Weighted clusters for the transverse-field Ising ferromagnet on the hyperhoneycomb lattice, J = (−1, −0.2), h = 1

Spins 1/2 with Pauli matrices X, Y, Z sit on the infinite hyperhoneycomb lattice (the three-coordinated net (10,3)-b). Its 3D cell has four sites (A1 to A4), and A2(0,1,0) is A2 shifted by (0,1,0) cells. Each cell's six bonds form two symmetry classes:
class 1, J₁ = −1: A1–A4, A2–A3 (making dimers)
class 2, J₂ = −0.2: A1–A2, A1–A2(0,1,0), A3–A4(0,0,−1), A3–A4(1,0,−1) (making chains)
H = Σ J ZᵢZⱼ − h Σ Xᵢ counts each bond once, with h = 1. Bound the ground-state energy per site, e.

Bounds are rounded outwards (lower ones down, upper ones up). Gaps and percentages come from the printed numbers.

Let z₁, z₂ be the means of ⟨ZZ⟩ over each class and x that of ⟨X⟩ over the sites. Then e = −0.5 z₁ − 0.2 z₂ − x. A site's X term anticommutes with its half of its bonds, of norm 0.7. Their squares add, so e ≥ −√(1² + 0.7²) ≥ −1.2207.

Any state bounds e from above. These repeat a unit along the given cell vectors, perhaps with commuting or disjoint gates on top, so that interval arithmetic can evaluate them on the infinite lattice.
optimized unit | repeated by | e ≤
four unentangled spins | (1,0,0) (0,1,0) (0,0,1) | −1.0571
four spins with 6 commuting gates exp(−iθSᶻSᶻ), one a bond, in local axes | (1,0,0) (0,1,0) (0,0,1) | −1.1251
one 16-site cluster | (1,3,−1) (1,0,0) (0,1,1) | −1.1243
one 12-site cluster joined by three 4-site gates | (1,2,−1) (1,0,0) (0,1,1) | −1.1292

For Anderson's cluster bound, spread one cell's total couplings, −2 for z₁, −0.8 for z₂ and −4 for x, over the matching terms in a cluster, to make an operator W. Averaged over its symmetry copies, ⟨W⟩ = 4e in the ground state, so e ≥ λ/4 for its lowest eigenvalue λ. The weights can be tuned, and other terms added with weights that cancel over equivalent places, since neither changes that average. These are six of 39 clusters tried with tuned weights, each the best trade-off of bound and simplicity in its size range, except V, picked as a weaker contrast:
I, a class-2 bond with three of its four neighbours: A1, A2, A3, A4, A1(0,−1,0)
II, a class-2 bond with its four neighbours: A1, A2, A3, A4, A1(0,−1,0), A2(0,1,0)
III, A1 with its three neighbours and four further sites: A1, A4, A2, A2(0,1,0), A3, A3(0,1,0), A3(0,0,1), A3(−1,0,1)
IV, a class-1 bond with its four neighbours and four further sites: A1, A4, A2, A2(0,1,0), A3(0,0,1), A3(−1,0,1), A3, A2(0,0,1), A3(0,1,0), A2(−1,0,1)
V, a class-1 bond with its four neighbours and four further sites: A1, A4, A2, A2(0,1,0), A3(0,0,1), A3(−1,0,1), A1(0,1,0), A1(0,−1,0), A4(1,0,0), A4(−1,0,0)
VI, A1 with its three neighbours and eight further sites: A1, A4, A2, A2(0,1,0), A3, A3(0,1,0), A3(0,0,1), A3(−1,0,1), A1(0,1,0), A1(0,−1,0), A2(0,0,1), A2(−1,0,1)

The table has certified lower bounds on e, with the number of free weights in brackets. The gap is from a row's best bound to the best trial state's energy, relative to that energy's magnitude, 1.1292.
cluster | sites | bonds by class | equal weights | tuned weights | added pair terms | added three-site terms | gap | seconds
I | 5 | 2+2 | −1.1751 | −1.1441 (6) | −1.1411 (16) | −1.1411 (41) | 1.1% | 0.1
II | 6 | 2+3 | −1.1932 | −1.1417 (3) | −1.1402 (8) | −1.1401 (19) | 0.97% | 0.2
III | 8 | 3+4 | −1.1779 | −1.1376 (6) | −1.1353 (19) | −1.1353 (62) | 0.54% | 1
IV | 10 | 5+4 | −1.1500 | −1.1352 (3) | −1.1345 (8) | −1.1345 (22) | 0.47% | 1
V | 10 | 1+8 | −1.3551 | −1.1425 (3) | −1.1375 (8) | −1.1374 (22) | 0.73% | 3
VI | 12 | 5+6 | −1.1649 | −1.1345 (10) | −1.1331 (51) | not run | 0.35% | 16
On VI, tuned weights close 85% of the gap from −1.1649 and added pair terms 3.9%.

Number the sites of IV from 1 to 10. Each row's terms share its weight evenly.
for | terms | equal weight | mean in a ground state of that W | tuned weight
z₁ | 1–2 | −0.4 | 0.515 | −1.5
z₁ | 3–7, 4–9, 5–8, 6–10 | −1.6 | 0.466 | −0.5
z₂ | 1–3, 1–4, 2–5, 2–6 | −0.8 | 0.325 | −0.8
x | 1, 2 | −0.8 | 0.785 | −3
x | 3, 4, 5, 6 | −1.6 | 0.844 | −0.8
x | 7, 8, 9, 10 | −1.6 | 0.881 | −0.2
Equal weights let x be 0.785 on site 1 but 0.881 on the equivalent site 7. Tuning gives these two terms the weights −1.5 and −0.050, and both means become 0.860 in a mixture of the tuned W's lowest states. With these rounded weights, interval Cholesky factorization proves W ≥ −4.5409, so e ≥ −1.1353. The table's −1.1352 comes from a separate certificate, with the weights tuned to seven decimals.

That optimum still tells apart operators that the lattice makes equivalent. Added terms equalize the set below, the best of up to four tried, using one of the five further free weights.
added terms | mean beforehand | weight
Z₁Z₅, Z₁Z₆, Z₂Z₃, Z₂Z₄ | 0.160 | 0.13
Z₁Z₇, Z₁Z₉, Z₂Z₈, Z₂Z₁₀ | 0.134 | −0.13
The six earlier weights are now −1.61, −0.39, −0.8, −3.16, −0.63, −0.21. With this rounding, W ≥ −4.5390, so e ≥ −1.1348, a gain of 0.0005. The table's −1.1345 comes from a separate certificate, with all eight free weights tuned to seven decimals.

The best lower bound is the table's entry for VI with added pair terms, whose certificate isn't printed. So −1.1331 ≤ e ≤ −1.1292, which is 0.0721 to 0.0760 below the unentangled state's −1.0571. Quantum Monte Carlo on 1024 sites at temperature 1/10 gives an uncertified −1.1310 ± 0.0003.
uncertified mean | optimum of cluster VI | best trial state | difference × coefficient in e
z₁ | 0.4698 | 0.4555 | 0.0072
z₂ | 0.1714 | 0.1096 | 0.0124
x | 0.8638 | 0.8795 | −0.0157
The last column adds up to 0.0039, which is cluster VI's gap.

Retuning cluster IV, without added terms, at other values of h gives these bounds, beside its uncertified means:
h | e ≥ | z₁ | z₂ | x
0.25 | −0.7227 | 0.97 | 0.96 | 0.18
0.5 | −0.7950 | 0.86 | 0.81 | 0.41
0.75 | −0.9352 | 0.64 | 0.42 | 0.71
1.25 | −1.3578 | 0.38 | 0.12 | 0.91
1.5 | −1.5898 | 0.32 | 0.09 | 0.94
2 | −2.0674 | 0.24 | 0.06 | 0.97
Used as a trial state at another h, the original ground state has energy e + (−x)(h − 1), which can't be below that row's bound. Since e ≤ −1.1292, h = 1.25 gives x ≤ (−1.3578 + 1.1292)/(−0.25) ≤ 0.915 and h = 0.75 gives x ≥ (−0.9352 + 1.1292)/0.25 ≥ 0.776.